A particle in a polyomino of 13 squares

· · A B C ·
· D E F · ·
G H I J K L
· M · · · ·

A to M are unit squares. Bound the lowest eigenvalue λ of the continuum −∇² in the lettered region, with ψ = 0 on its walls. Is the five-point finite-difference eigenvalue a bound here?

Bounds are rounded outwards (lower ones down, upper ones up). Gaps and percentages come from the printed bounds.

Enlarging the region lowers λ, so the enclosing 6×4 box gives λ ≥ π²(1/36 + 1/16) ≥ 0.8910. Rounding it into a disc of the same area 13 also lowers it (Faber–Krahn), so λ ≥ 2.4048²π/13 ≥ 1.397. Along a wall-to-wall chord of length ℓ, the kinetic energy is at least π²/ℓ² per unit probability. Summed over the axis-parallel chords through a point, 1/ℓ² is 1/36 + 1/9 = 5/36 in H, I and J; 1/9 + 1/9 = 2/9 in A, B, D, E and F; 1/36 + 1 = 37/36 in G, K and L; 1/9 + 1 = 10/9 in C and M. So λ ≥ 5π²/36 ≥ 1.370.

The inscribed 2×3 rectangle ABEFIJ gives λ ≤ 13π²/36 ≤ 3.565. A better trial state mixes the normalized ground states of three rectangles, each extended by zero: u₁ on ABEFIJ (2×3, level 3.565), u₂ on DEFHIJ (3×2, level 3.565) and u₃ on GHIJKL (6×1, level 10.15). Where they overlap, (∫uᵢuⱼ, ∫∇uᵢ·∇uⱼ) is (0.656, 1.44) for u₁u₂; (0.256, 0.352) for u₁u₃; (0.492, 1.35) for u₂u₃. These are rounded to the safe side, and ψ = 10u₁ + 10u₂ + u₃ has ∫ψ² ≥ 347.16 and ∫|∇ψ|² ≤ 1045.19, so λ ≤ 3.011.

Hersch's method gives each shared edge its own number p, and adds p∫ψ² over that edge to the energy on one side and −p∫ψ² on the other, which changes nothing in total. Each square then separates into intervals with these Robin coefficients at their ends (∞ at walls), and λ is at least the lowest square's level. The table gives each interval's two coefficients and its ground state, with rounded constants and coordinates measured within the square, and adds up the exact levels, each rounded down.

square | x ends: ground state | y ends: ground state | level ≥
A | (∞, 0.32): sin(1.75x) | (−1.21, ∞): sinh(0.811(1−y)) | 3.067 − 0.658 = 2.409
B | (−0.32, 2.75): sin(0.913(1−x) + 0.32) | (−0.41, ∞): sin(1.26(1−y)) | 0.833 + 1.575 = 2.408
C | (−2.75, ∞): sinh(2.73(1−x)) | (∞, ∞): sin(πy) | −7.435 + 9.869 = 2.434
D | (∞, −1.01): sinh(0.173x) | (−0.02, ∞): sin(1.56(1−y)) | −0.031 + 2.427 = 2.396
E | (1.01, 0.34): cos(1.07x − 0.76) | (0.34, 1.21): cos(1.12y − 0.29) | 1.137 + 1.252 = 2.389
F | (−0.34, ∞): sin(1.32(1−x)) | (0.29, 0.41): cos(0.811y − 0.34) | 1.738 + 0.658 = 2.396
G | (∞, −2.75): sinh(2.73x) | (∞, ∞): sin(πy) | −7.435 + 9.869 = 2.434
H | (2.75, −0.23): sin(0.996x + 0.35) | (2.75, 0.02): sin(1.18y + 0.41) | 0.992 + 1.396 = 2.388
I | (0.23, 0.47): cos(0.806x − 0.28) | (∞, −0.34): sin(1.32y) | 0.649 + 1.738 = 2.387
J | (−0.47, 2.73): sin(0.740(1−x) + 0.26) | (∞, −0.29): sin(1.36y) | 0.548 + 1.851 = 2.399
K | (−2.73, 2.75): sinh(2.73(1−x) + 2.8) | (∞, ∞): sin(πy) | −7.453 + 9.869 = 2.416
L | (−2.75, ∞): sinh(2.73(1−x)) | (∞, ∞): sin(πy) | −7.435 + 9.869 = 2.434
M | (∞, ∞): sin(πx) | (∞, −2.75): sinh(2.73y) | 9.869 − 7.435 = 2.434

Hence λ ≥ 2.387, set by I. Subdividing tightens this. Each row below uses the optimal p on its grid for the lower bound, and Rayleigh–Ritz with piecewise biquadratic functions for the upper one. Graded parts grow as 1:3:5:… from both ends.

parts per side | numbers p | functions | lower | upper | gap/upper | time
1 | 15 | 31 | 2.394 | 2.634 | 9.1% | 8 ms
2 equal | 82 | 165 | 2.477 | 2.605 | 4.9% | 20 ms
4 equal | 372 | 745 | 2.534 | 2.594 | 2.3% | 40 ms
8 equal | 1576 | 3153 | 2.563 | 2.590 | 1.0% | 0.2 s
8 graded | 1576 | 3153 | 2.574 | 2.588 | 0.54% | 0.2 s
16 graded | 6480 | 12961 | 2.5832 | 2.5871 | 0.15% | 0.9 s

The certificate's 2.387 closes 83% of the gap between Faber–Krahn's 1.397 and the upper bound 2.5871.

On a box, the five-point Laplacian always underestimates λ. On this region it gives, in floating point:

spacing | inner points | eigenvalue | verdict
1/2 | 31 | 2.6680 | too high
1/3 | 85 | 2.6512 | too high
1/4 | 165 | 2.6367 | too high
1/6 | 403 | 2.6195 | too high
1/8 | 745 | 2.6104 | too high
1/12 | 1741 | 2.6014 | too high
1/16 | 3153 | 2.5971 | too high
1/24 | 7225 | 2.5931 | too high

So it is not a lower bound here.